Density-matrix conditions for a 12-site piece of the triangular lattice in the Hubbard model

The sites, with one orbital each, lie on a triangular grid:

   1               2
 3   4   5   6   7   8   9
      10      11      12

The 16 nearest-neighbour bonds are 3–4–…–9, 1–3, 1–4, 2–7, 2–8, 4–10, 5–10, 6–11, 7–11, 8–12 and 9–12. The Hamiltonian is H = −Σ tᵢⱼhᵢⱼ + U Σ nᵢ↑nᵢ↓, where hᵢⱼ = Σσ (c†ᵢσ cⱼσ + h.c.) hops along a bond. The hopping tᵢⱼ is 0.3 on 2–7, and 1 on the other bonds, with U = 3.

We bound E₀, the lowest energy of this finite lattice model with six electrons and any spin, by minimizing ⟨H⟩ under conditions that every two-electron density matrix obeys. The dual solutions are verified in interval arithmetic.

Bounds are rounded outwards (lower ones down, upper ones up). Gaps, gains and their percentages come from the printed numbers.

The one-electron levels are −2.762, −2.503, −1.828, −1.005, −0.376, 0.503, 0.889, 1 (twice), 1.416, 1.719 and 1.947, so six free electrons close a shell below a gap of 0.823. The best determinant found gives E₀ ≤ −11.7213 and a Lanczos vector of spin 0 over 48,400 determinants gives E₀ ≤ −12.3410, a correlation energy of 0.6197.

Averaged over spin rotations and the four permutations of the sites that preserve H, the one- and two-electron density matrices have 2967 distinct entries, which fix ⟨H⟩ and are tied by ⟨Σnᵢ⟩ = 6 and ⟨c†c(Σnᵢ − 6)⟩ = 0. Condition D asks for ⟨A†A⟩ ≥ 0 for every combination A of products cc, which gives blocks of 78 singlet and 66 triplet pairs. Alone, it lets all 15 electron pairs take the ground state of two electrons with the one-body terms divided by 5. That energy is at least −1.0601 for a singlet and −1.0530 for a triplet, so E₀ ≥ 15×(−1.0601) = −15.9015. This puts 4.54 electrons in one orbital.

Q does the same for c†c†, and G for c†c less a constant, with 144 charge and 144 spin operators. T1 and T2 ask for ⟨A†A + AA†⟩ ≥ 0 with A made of ccc or of c†cc, in which three-electron terms cancel. Here their terms lie on at most two sites or on one of the 21 connected triples. Symmetry splits the blocks further.

conditions | largest block | seconds | E₀ ≥ | gap/correlation energy
DQ | 57 | 9.7 | −13.148 | 130%
DG | 102 | 19 | −12.4108 | 11%
DQG | 102 | 17 | −12.3862 | 7.3%
DQG + T1 | 124 | 26 | −12.3837 | 6.9%
DQG + T2 terms within a bond | 102 | 18 | −12.3862 | 7.3%
DQG + T2 terms on any two sites | 286 | 28 | −12.3763 | 5.7%
DQG + T1 + T2 | 382 | 44 | −12.3598 | 3.0%

The optima found violate the missing conditions by these lowest eigenvalues, for A with a unit vector of coefficients over distinct products of spin orbitals.

optimum | Q (singlet, triplet) | G (charge, spin) | T1 (spin ½, 3/2) | T2 (spin ½, 3/2)
D | −2.0, −2.0 | −4.8, −9.1 | −1.5, −0.64 | −3.7, −3.5
DQ | imposed | −0.073, −0.15 | −0.023, −0.010 | −0.14, −0.14
DG | −0.038, ≥ 0 | imposed | −0.016, ≥ 0 | −0.011, −0.0032
DQG | imposed | imposed | −0.0012, ≥ 0 | −0.0045, −0.0020
DQG + T1 | imposed | imposed | imposed | −0.0040, −0.0020

A most violated T2 operator at the DQG optimum has 3%, 64% and 33% of its weight on one, two and three sites. Of the 0.0264 that T1 and T2 gain together, T1 alone brings 9% and T2 within bonds 0%. Taking one block out of DQG lowers its unrounded bound by 0.402 for D's singlets, 0.261 for G's spin block, 0.025 for Q's singlets, 0.017 for G's charge block and 0.011 for D's triplets, and by under 0.001 for Q's triplets. Some of the uncertified optimal moments compare with the symmetry-averaged trial state's as follows.

moment | DQ | DQG | all five | trial state
⟨n₁⟩ | 0.414 | 0.419 | 0.417 | 0.413
⟨n₂⟩ | 0.206 | 0.231 | 0.231 | 0.230
⟨n₄⟩ | 0.661 | 0.650 | 0.650 | 0.650
⟨n₅⟩ | 0.469 | 0.475 | 0.467 | 0.461
⟨n₆⟩ | 0.639 | 0.636 | 0.641 | 0.645
⟨n₁↑n₁↓⟩ | 0.004 | 0.017 | 0.018 | 0.018
⟨n₂↑n₂↓⟩ | 0.0002 | 0.003 | 0.004 | 0.004
⟨n₄↑n₄↓⟩ | 0.027 | 0.069 | 0.070 | 0.071
⟨n₅↑n₅↓⟩ | 0.006 | 0.024 | 0.027 | 0.027
⟨n₆↑n₆↓⟩ | 0.024 | 0.055 | 0.058 | 0.060
⟨h₁₃⟩ | 0.808 | 0.817 | 0.813 | 0.808
⟨h₁₄⟩ | 0.948 | 0.946 | 0.947 | 0.950
⟨h₂₇⟩ | 0.372 | 0.392 | 0.382 | 0.371
⟨h₂₈⟩ | 0.730 | 0.775 | 0.776 | 0.778
⟨h₄₅⟩ | 0.826 | 0.822 | 0.822 | 0.820
⟨S₁·S₃⟩ | −0.070 | −0.061 | −0.062 | −0.062
⟨S₁·S₄⟩ | −0.169 | −0.112 | −0.110 | −0.110
⟨S₂·S₇⟩ | −0.021 | −0.022 | −0.018 | −0.016
⟨S₂·S₈⟩ | −0.070 | −0.059 | −0.059 | −0.059
natural occupation 2 | 1.967 | 1.951 | 1.950 | 1.947
natural occupation 3 | 1.871 | 1.887 | 1.908 | 1.927
natural occupation 4 | 0.033 | 0.054 | 0.047 | 0.040
natural occupation 5 | 0.033 | 0.035 | 0.032 | 0.031

As U varies, the first three rungs give these lower bounds.

U | best determinant | trial spin | E₀ ≤ | DQ | DG | DQG | last gap/correlation energy
−4 | −18.152 | 0 | −19.409 | −61.784 | −19.532 | −19.515 | 8.4%
1 | −13.3491 | 0 | −13.4279 | −13.620 | −13.4357 | −13.4329 | 6.3%
2 | −12.528 | 0 | −12.823 | −13.327 | −12.856 | −12.844 | 7.1%
4 | −10.934 | 0 | −11.952 | −13.028 | −12.070 | −12.032 | 7.9%
8 | −8.939 | 0 | −10.981 | −12.794 | −11.296 | −11.219 | 12%
16 | −8.057 | 0 | −10.185 | −12.643 | −10.760 | −10.650 | 22%